A sum of squares for a cluster–Ising model on an open ladder of three rungs

Each site has a spin ½ with Pauli matrices X, Y, Z, and a string is a product of these. Enclose the lowest eigenvalue E₀ of
  (a) H = −X₁Z₂Z₃ − 3Z₁X₂Z₄ − Z₁X₃Z₄Z₅ − Z₂Z₃X₄Z₆ − 3Z₃X₅Z₆ − Z₄Z₅X₆ − 3Y₁Y₂ + Y₁Y₃ − Y₂Y₄ + Y₃Y₄ − Y₃Y₅ + Y₄Y₆ − 3Y₅Y₆
  (b) H = −2X₁Z₂Z₃ − 2Z₁X₂Z₄ − Z₁X₃Z₄Z₅ − Z₂Z₃X₄Z₆ − 2Z₃X₅Z₆ − 2Z₄Z₅X₆ − 2Z₁Z₂ − 2Z₁Z₃ − 2Z₂Z₄ − Z₃Z₄ − 2Z₃Z₅ − 2Z₄Z₆ − 2Z₅Z₆

Bounds are rounded outwards (lower ones down, upper ones up). Unless stated otherwise, percentages come from the rounded numbers as printed.

(a) Giving each term its own lowest eigenvalue, E₀ ≥ −21. The aim is to write the energy as a constant plus squares A†A, whose means cannot be negative. H is unchanged by the site permutation (1 6)(2 5)(3 4). Average the ground state over the group that this generates, and write ≃ between operators that then have equal means. Then H ≃ −2X₁Z₂Z₃ − 6Z₁X₂Z₄ − 2Z₁X₃Z₄Z₅ − 6Y₁Y₂ + 2Y₁Y₃ − 2Y₂Y₄ + Y₃Y₄. In A†A, two strings with real coefficients leave a cross term only if they commute, and a relative factor i reverses that. Take
  A₁ = 6 − 6Z₃X₅Z₆ + 2Y₁Y₃ + Y₃Y₄
    A₁² = 77 − 72Z₃X₅Z₆ + 24Y₁Y₃ + 12Y₃Y₄ + 4Y₁Y₄ ≃ 77 − 72Z₁X₂Z₄ + 24Y₁Y₃ + 12Y₃Y₄ + 4Y₁Y₄
  A₂ = 3 − Z₁X₃Z₄Z₅ − 3Y₁Y₂
    A₂² = 19 − 6Z₁X₃Z₄Z₅ − 18Y₁Y₂
  A₃ = Y₁ + 6Y₂ − 10Y₄ + 6iX₄Z₅X₆
    A₃†A₃ = 173 + 12Y₁Y₂ − 20Y₁Y₄ − 120Y₂Y₄ − 120Z₄Z₅X₆ ≃ 173 + 12Y₁Y₂ − 20Y₁Y₄ − 120Y₂Y₄ − 120X₁Z₂Z₃
Let W = 5A₁² + 20A₂² + A₃†A₃, and compare it with the energy term by term:
operator | coefficient in W | in 60H
X₁Z₂Z₃ | −120 | −120
Z₁X₂Z₄ | 5·(−72) = −360 | −360
Z₁X₃Z₄Z₅ | 20·(−6) = −120 | −120
Y₁Y₂ | 20·(−18) + 12 = −348 | −360
Y₁Y₃ | 5·24 = 120 | 120
Y₂Y₄ | −120 | −120
Y₃Y₄ | 5·12 = 60 | 60
Y₁Y₄ | 5·4 − 20 = 0 | 0
1 | 5·77 + 20·19 + 173 = 938 | 0
So 60H ≃ W − 938 − 12Y₁Y₂. As ⟨W⟩ ≥ 0 and no string's mean exceeds 1 in size, E₀ ≥ (−938 − 12)/60 = −95/6 ≥ −15.8334.

For an upper bound, start from the state with Y₁Y₂ = Z₁X₂Z₄ = Y₂Y₄ = Y₃Y₅ = Z₃X₅Z₆ = Y₅Y₆ = 1. With c = cos θ and s = sin θ, U = exp(iθG/2) has U†PU = cP + i·sPG if P anticommutes with G. Apply U in turn for
  G = Y₂X₄Z₅X₆, c₁ = 21/29, s₁ = −20/29
  G = Z₃Y₄X₅X₆, c₂ = 12/13, s₂ = −5/13
Only products of the fixed strings have nonzero means in the starting state, so ⟨X₁Z₂Z₃⟩ = ⟨Z₄Z₅X₆⟩ = −s₁ = 20/29, ⟨Z₁X₂Z₄⟩ = ⟨Z₃X₅Z₆⟩ = c₂ = 12/13, ⟨Z₁X₃Z₄Z₅⟩ = ⟨Z₂Z₃X₄Z₆⟩ = 0, ⟨Y₁Y₂⟩ = ⟨Y₅Y₆⟩ = 1, ⟨Y₁Y₃⟩ = ⟨Y₄Y₆⟩ = s₂ = −5/13, ⟨Y₂Y₄⟩ = ⟨Y₃Y₅⟩ = c₁ = 21/29, ⟨Y₃Y₄⟩ = c₁s₂ = −105/377. This gives ⟨H⟩ = −20/29 − 3·(12/13) − 3·(12/13) − 20/29 − 3 − 5/13 − 21/29 − 105/377 − 21/29 − 5/13 − 3 = −447/29 ≤ −15.4137.

Hence −15.8334 ≤ E₀ ≤ −15.4137, a gap of 2.7% of the trial energy's depth below the spectrum's mean (at 0). Numerically (uncertified) E₀ ≈ −15.4883, so the lower bound has 82% of the slack. Of the unrounded lower bound's slack in the ground state, in shares rounded to add up, the squares in turn hold 13%, 79%, 8%, and the leftover terms under 1%.

(b) Term by term, E₀ ≥ −23. H is unchanged by the site permutations (1 5)(2 6) and (1 2)(3 4)(5 6). Average the ground state over the group that these generate, and write ≃ between operators that then have equal means. Then H ≃ −8X₁Z₂Z₃ − 2Z₁X₃Z₄Z₅ − 4Z₁Z₂ − 8Z₁Z₃ − Z₃Z₄. Take
  A₁ = 8 − 4Z₃X₅Z₆ − 4Z₃Z₅ − 2Z₅Z₆ − Z₄Z₅
    A₁² = 101 − 64Z₃X₅Z₆ − 64Z₃Z₅ − 32Z₅Z₆ − 16Z₄Z₅ + 16Z₃Z₆ + 8Z₃Z₄ + 4Z₄Z₆ ≃ 101 − 64X₁Z₂Z₃ − 60Z₁Z₃ − 32Z₁Z₂ + 8Z₃Z₄
  A₂ = Z₂ + 4Z₃ − 6Z₄ + 4iZ₂Z₃Y₄Z₆
    A₂†A₂ = 69 + 8Z₂Z₃ − 12Z₂Z₄ − 48Z₃Z₄ − 48Z₂Z₃X₄Z₆ ≃ 69 + 8Z₁Z₄ − 12Z₁Z₃ − 48Z₃Z₄ − 48Z₁X₃Z₄Z₅
Let W = 3A₁² + A₂†A₂:
operator | in W | in 24H
X₁Z₂Z₃ | 3·(−64) = −192 | −192
Z₁X₃Z₄Z₅ | −48 | −48
Z₁Z₂ | 3·(−32) = −96 | −96
Z₁Z₃ | 3·(−60) − 12 = −192 | −192
Z₃Z₄ | 3·8 − 48 = −24 | −24
Z₁Z₄ | 8 | 0
1 | 3·101 + 69 = 372 | 0
So 24H ≃ W − 372 − 8Z₁Z₄. Thus E₀ ≥ (−372 − 8)/24 = −95/6 ≥ −15.8334.

For an upper bound, start from the uniform mixture with Z₁Z₃ = Z₂Z₄ = Z₃Z₅ = Z₄Z₆ = Z₅Z₆ = 1. Apply U in turn for
  G = Z₁Y₂, c₁ = 15/17, s₁ = −8/17
  G = Y₁Z₂, c₂ = 15/17, s₂ = −8/17
  G = Z₅Y₆, c₃ = 15/17, s₃ = −8/17
  G = Y₅Z₆, c₄ = 15/17, s₄ = −8/17
Then ⟨X₁Z₂Z₃⟩ = −s₂ = 8/17, ⟨Z₁X₂Z₄⟩ = −s₁ = 8/17, ⟨Z₁X₃Z₄Z₅⟩ = ⟨Z₂Z₃X₄Z₆⟩ = 0, ⟨Z₃X₅Z₆⟩ = −s₄ = 8/17, ⟨Z₄Z₅X₆⟩ = −s₃ = 8/17, ⟨Z₁Z₂⟩ = c₁c₂ = 225/289, ⟨Z₁Z₃⟩ = c₂ = 15/17, ⟨Z₂Z₄⟩ = c₁ = 15/17, ⟨Z₃Z₄⟩ = 1, ⟨Z₃Z₅⟩ = c₄ = 15/17, ⟨Z₄Z₆⟩ = c₃ = 15/17, ⟨Z₅Z₆⟩ = c₃c₄ = 225/289. This gives ⟨H⟩ = −2·(8/17) − 2·(8/17) − 2·(8/17) − 2·(8/17) − 2·(225/289) − 2·(15/17) − 2·(15/17) − 1 − 2·(15/17) − 2·(15/17) − 2·(225/289) = −4317/289 ≤ −14.9377.

Hence −15.8334 ≤ E₀ ≤ −14.9377, a gap of 6.0% of the trial energy's depth below the spectrum's mean (at 0). Numerically E₀ ≈ −15.2695, so the lower bound has 63% of the slack. The squares hold 31%, 58%, and the leftover terms 11%.